Ground-state bootstrap of a soft mode with two components

On the whole of ℝ², with ħ = 1, H = ½(p_x² + p_y²) + V and
  V = −(x² + y²) + 0.25(x² + y²)² − 0.5x²y² + 0.1(x² + y²)³.
Bound the ground energy E₀ on both sides.

Bounds, including derived ones, are rounded outwards (lower ones down, upper ones up). Widths, growth factors and percentages come from the printed numbers, and keep two significant digits.

Expanded, V = 0.1x⁶ + 0.3x⁴y² + 0.3x²y⁴ + 0.1y⁶ + 0.25x⁴ + 0.25y⁴ − x² − y². The ground state is invariant under y → −y, x → −x and (x, y) → (y, x). The partial derivatives of V are
  V_x = 0.6x⁵ + 1.2x³y² + 0.6xy⁴ + x³ − 2x
  V_y = 0.6x⁴y + 1.2x²y³ + 0.6y⁵ + y³ − 2y
Stationarity, ⟨[H, O]⟩ = 0, gives
  O = xp_x: ⟨p_x²⟩ = 0.6⟨x⁶⟩ + 1.2⟨x⁴y²⟩ + 0.6⟨x²y⁴⟩ + ⟨x⁴⟩ − 2⟨x²⟩
So E₀ = ⟨ε⟩, with ε = 0.4x⁶ + 1.2x⁴y² + 1.2x²y⁴ + 0.4y⁶ + 0.75x⁴ + 0.75y⁴ − 2x² − 2y².

Every state has ⟨O†O⟩ ≥ 0, and the ground state also has ⟨O†[H, O]⟩ ≥ 0, as O cannot lower its energy. For O = ∂_x + W, with a polynomial W, these are ⟨P⟩ ≥ 0 and ⟨N⟩ ≥ 0, where
  P = xV_x + W² − W_x, N = ½V_xx − 2WV_x + 0.5|∇W|², and likewise in the other variables.

From below:
  O = ∂_x + 0.27x + 0.44x³ + 0.29xy²: P₁ = 0.7936x⁶ + 1.4552x⁴y² + 0.6841x²y⁴ + 1.2376x⁴ + 0.1566x²y² − 3.2471x² − 0.29y² − 0.27
  O = ∂_y + 0.27y + 0.29x²y + 0.44y³: P₂ = 0.6841x⁴y² + 1.4552x²y⁴ + 0.7936y⁶ + 0.1566x²y² + 1.2376y⁴ − 0.29x² − 3.2471y² − 0.27
  ε − 0.5P₁ − 0.5P₂ = 0.0032x⁶ + 0.13035x⁴y² + 0.13035x²y⁴ + 0.0032y⁶ + 0.1312x⁴ − 0.1566x²y² + 0.1312y⁴ − 0.23145x² − 0.23145y² + 0.27
This equals 0.08 + Σ vᵀGv, where the positive pivots of G's Gaussian elimination show that it is a sum of squares:
  v = (y², x², 1), G = [0.13756, 0.0857, −0.143125; 0.0857, 0.13756, −0.143125; −0.143125, −0.143125, 0.19], pivots ≈ 0.14, 0.084, 0.0065
  v = (xy², x³, x), G = [0.12687, 0.001675, −0.082; 0.001675, 0.0032, −0.00318; −0.082, −0.00318, 0.0548], pivots ≈ 0.13, 0.0032, 4.2×10⁻⁴
  v = (y³, x²y, y), G = [0.0032, 0.00174, −0.00318; 0.00174, 0.127, −0.082; −0.00318, −0.082, 0.0548], pivots ≈ 0.0032, 0.13, 5.2×10⁻⁴
Hence E₀ ≥ 0.08.

From above:
  O = ∂_x + 2.7x: N₃ = −3.24x⁶ − 6.48x⁴y² − 3.24x²y⁴ − 3.9x⁴ + 1.8x²y² + 0.3y⁴ + 12.3x² + 2.645
  O = ∂_y + 2.7y: N₄ = −3.24x⁴y² − 6.48x²y⁴ − 3.24y⁶ + 0.3x⁴ + 1.8x²y² − 3.9y⁴ + 12.3y² + 2.645
  −ε − 0.14N₃ − 0.14N₄ = 0.0536x⁶ + 0.1608x⁴y² + 0.1608x²y⁴ + 0.0536y⁶ − 0.246x⁴ − 0.504x²y² − 0.246y⁴ + 0.278x² + 0.278y² − 0.7406
This equals −0.79 + Σ vᵀGv:
  v = (y², x², 1), G = [0.008, 0.004, −0.0135; 0.004, 0.008, −0.0135; −0.0135, −0.0135, 0.0494], pivots ≈ 0.0080, 0.0060, 0.019
  v = (xy², x³, x), G = [0.0562, 0.05225, −0.128; 0.05225, 0.0536, −0.127; −0.128, −0.127, 0.305], pivots ≈ 0.056, 0.0050, 7.4×10⁻⁴
  v = (y³, x²y, y), G = [0.0536, 0.0523, −0.127; 0.0523, 0.0563, −0.128; −0.127, −0.128, 0.305], pivots ≈ 0.054, 0.0053, 9.3×10⁻⁴
Hence E₀ ≤ 0.79.

Give weight 1 to x and y and weight 3 to each momentum. Both conditions, for all O up to a total weight, and stationarity, for products of two such O, form a semidefinite program in the moments. Its least and greatest ⟨H⟩ bound E₀, and its duals are checked exactly. The width between the bounds is relative to the zero-point energy, E₀ − min V ≈ 1.12.

constraints | free moments | lower | upper | width | seconds
⟨V⟩ with position moments only | 5 | −0.8824 | none | — | 0.02
weight 3, without ⟨O†[H, O]⟩ ≥ 0 | 5 | 0.096 | none | — | 0.03
weight 3 (12 operators) | 7 | 0.096 | 0.698 | 0.54 | 0.06
weight 4 (21 operators) | 12 | 0.2270 | 0.282 | 0.049 | 0.1
weight 5 (33 operators) | 18 | 0.23322 | 0.2402 | 0.0062 | 0.1
weight 6 (51 operators) | 24 | 0.233792 | 0.23401 | 1.9×10⁻⁴ | 0.2
weight 7 (75 operators) | 33 | 0.23381810 | 0.23381824 | 1.3×10⁻⁷ | 0.4

Trial states give E₀ ≤ 0.255 (Hartree product) and E₀ ≤ 0.23381814 (44 oscillator states a variable). The bootstrap's upper bound passes the first at weight 5.

With constraints left out at weight 6, each bound's distance from the opposite end of the best interval, [0.23381810, 0.23381814], grows by the factor in brackets:

restriction | lower | upper
no product of two momenta | 0.233785 (×1.3) | 0.23426 (×2.3)
no O above weight 3 mixes variables | 0.2320 (×70) | 0.348 (×600)
⟨O†O⟩ only without momenta | −0.097 (×13000) | 0.405 (×890)
⟨O†[H, O]⟩ ≥ 0 only to weight 5, stationarity kept | 0.233786 (×1.2) | 0.2353 (×7.7)
⟨O†O⟩ only to weight 5 | 0.23342 (×15) | 0.2358 (×10)

The same constraints bound other means. The further columns are uncertified.

mean of | certified at weight 6 | a loose optimum at weight 3, without ⟨O†[H, O]⟩ ≥ 0 | Hartree product state
x² | [0.49215, 0.49291] | 0.66 | 0.48
x²y² | [0.20828, 0.20874] | 0.43 | 0.23
x⁴ | [0.58390, 0.58435] | 0.43 | 0.55
p_x² | [0.59460, 0.59523] | 0.67 | 0.60

O = x − 0.1x³ − 0.07xy² has zero mean, ⟨O[H, O]⟩ ≤ 0.3521 and ⟨O²⟩ ≥ 0.3603, so E₁ − E₀ ≤ 0.978 (diagonalization gives 0.972). The variance of x is at least 0.492, so the dipole sum rule makes its polarizability at least 4 × 0.492² ≥ 0.968. A Gaussian with variances 0.4 and 0.4 gives E₀ ≤ 0.373, above the best upper bound by 12% of the zero-point energy.